Twelve s and d bosons between the U(5), O(6) and SU(3) limits: the lowest L = 6 level

In the interacting boson model of a nucleus, twelve bosons occupy one s and five d states. With n_d the number of d bosons, d̃_m = (−1)^m d_(−m) and T_k = [d† × d̃] coupled to rank k,
H = 60 n_d − Q·Q − n_d², Q = d†s + s†d̃ − 0.2 (√7/2) T₂,
in units of the quadrupole strength. Bound E, the lowest energy with angular momentum L = 6.

After allowing for any numerical error, bounds are rounded outwards (lower ones down, upper ones up), and gaps come from the printed numbers. In the pair matrices, diagonal elements are rounded down, and the others away from zero.

Q = 0.8 Q′ + 0.2 Q″ mixes generators of O(6) and SU(3), so Q·Q = 0.8 Q′·Q′ + 0.2 Q″·Q″ − 0.28 T₂·T₂. In the labels σ of O(6) and τ of O(5), Q′·Q′ = σ(σ + 4) − τ(τ + 3), while Q″·Q″ = C/2 − 3L(L + 1)/8 with the SU(3) Casimir C = λ² + μ² + λμ + 3λ + 3μ, and T₂·T₂ = [4n_d(n_d + 5) − 4τ(τ + 3) + L(L + 1)]/14. So at L = 6, H = f − 0.8 σ(σ + 4) − 0.1 C, with f = 60.4 n_d − 0.92 n_d² + 0.72 τ(τ + 3) + 3.99, and E is at least the sum of the parts' minima. This L allows τ = 3, 4, 5, 6, 7, … with n_d = τ, τ + 2, …, and f is least at n_d = 3, τ = 3. With σ ≤ 12 and C ≤ 24·27 (at λ = 24, μ = 0), E ≥ 189.87 − 153.6 − 64.8 ≥ −28.53. The first two parts both conserve τ, and together are tridiagonal in n_d, since σ(σ + 4) = 12·16 − P†P with P = d̃·d̃ − s². At τ = 3 the diagonal is (93.87, 193.55, 298.67, 409.23, 525.23) and the off-diagonal −0.8·(√1584, √2184, √1800, √816), with no eigenvalue below 84.01. Next, τ = 4 has none below 133.42, τ = 5 none below 184.36 and τ = 6 none below 236.67, nor do the remaining τ. So E ≥ 84.01 − 64.8 ≥ 19.21.

H is also a sum over 66 pairs, once one-body terms are shared among 11 partners. On the pair states (s², d²) of spin 0, (sd, d²) of spin 2 and d² of spin 4, the pair Hamiltonian, rounded so that its lowest eigenvalues can only fall, is [−0.9091, −4.4722; −4.4722, 8.3927], [2.8118, 0.7484; 0.7484, 8.5627] and 8.4927, with lowest eigenvalues ≥ −2.7105, 2.716 and 8.4927. So E ≥ 66·(−2.7105) ≥ −178.90. Fixing ⟨L·L⟩ = 42 gives −71.04. That optimum is no state, since its unrounded moments give ⟨|d†s − s†d̃|²⟩ ≈ −47 and ⟨T₃·T₃⟩ ≈ −2.3.

Squares of one-body operators can't be negative, so they can be subtracted from H first, as can any multiple of L·L − 42, which vanishes in this sector. The best choice, rounded, is O₁†·O₁ + (L·L − 42), with O₁ = −0.4 d†s + 1.7 s†d̃. The pair matrices become [−0.4182, −1.4311; −1.4311, 19.4127], [−0.4828, 0.7484; 0.7484, 13.5827] and −0.4873, with lowest eigenvalues ≥ −0.521, −0.5226 and −0.4873. So E ≥ 66·(−0.5226) ≥ −34.50. Unrounded, the bound is −33.86. Reoptimized, it falls to −65.40 without the squares of rank 2, while any other one kind can be left out to these digits.

The lowest L = 6 states of the three symmetry limits, and diagonalization (243 states), give upper bounds. The relaxations' moments are uncertified.
source | bound on E | ⟨n_d⟩ | ⟨n_d²⟩ | ⟨Q·Q⟩
U(5) vibrator | ≤ 68.68 | 3.00 | 9.00 | 102.33
O(6) γ-soft rotor | ≤ 135.01 | 5.77 | 36.00 | 175.15
SU(3) rotor | ≤ 239.21 | 7.96 | 65.89 | 172.30
diagonalization | ≤ 51.69 | 3.33 | 11.73 | 136.63
with squares (30 ms) | ≥ −33.86 | 1.14 | 10.91 | 91.36
pairs and L·L (20 ms) | ≥ −71.04 | 1.73 | 20.76 | 154.06
So 19.21 ≤ E ≤ 51.69, with the lower bound from the tridiagonal matrices. Relative to the quadrupole energy 136.63, the gaps are 59% for the separate Casimirs, 24% for the tridiagonal bound, 90% for pairs with ⟨L·L⟩ fixed and 63% with squares. Those last two fix only the mean of L·L, and mixing 7/100 of the true L = 24 level into the L = 0 one meets that at the energy (7/100)·560.52 + (93/100)·(−75.55) ≈ −31.03, which no positivity condition could exclude.

Two lower bounds and the upper bound, for even L up to 8:
L | tridiagonal | with squares | E ≤
0 | −121.96 | −75.83 | −75.55
2 | −77.73 | −69.97 | −36.40
4 | −30.59 | −55.93 | 6.12
6 | 19.21 | −33.86 | 51.69
8 | 71.47 | −3.74 | 100.02
E(2) − E(0) lies between 5.58 and 39.43, and the ratio [E(4) − E(0)]/[E(2) − E(0)] between 1.14 and 14.64.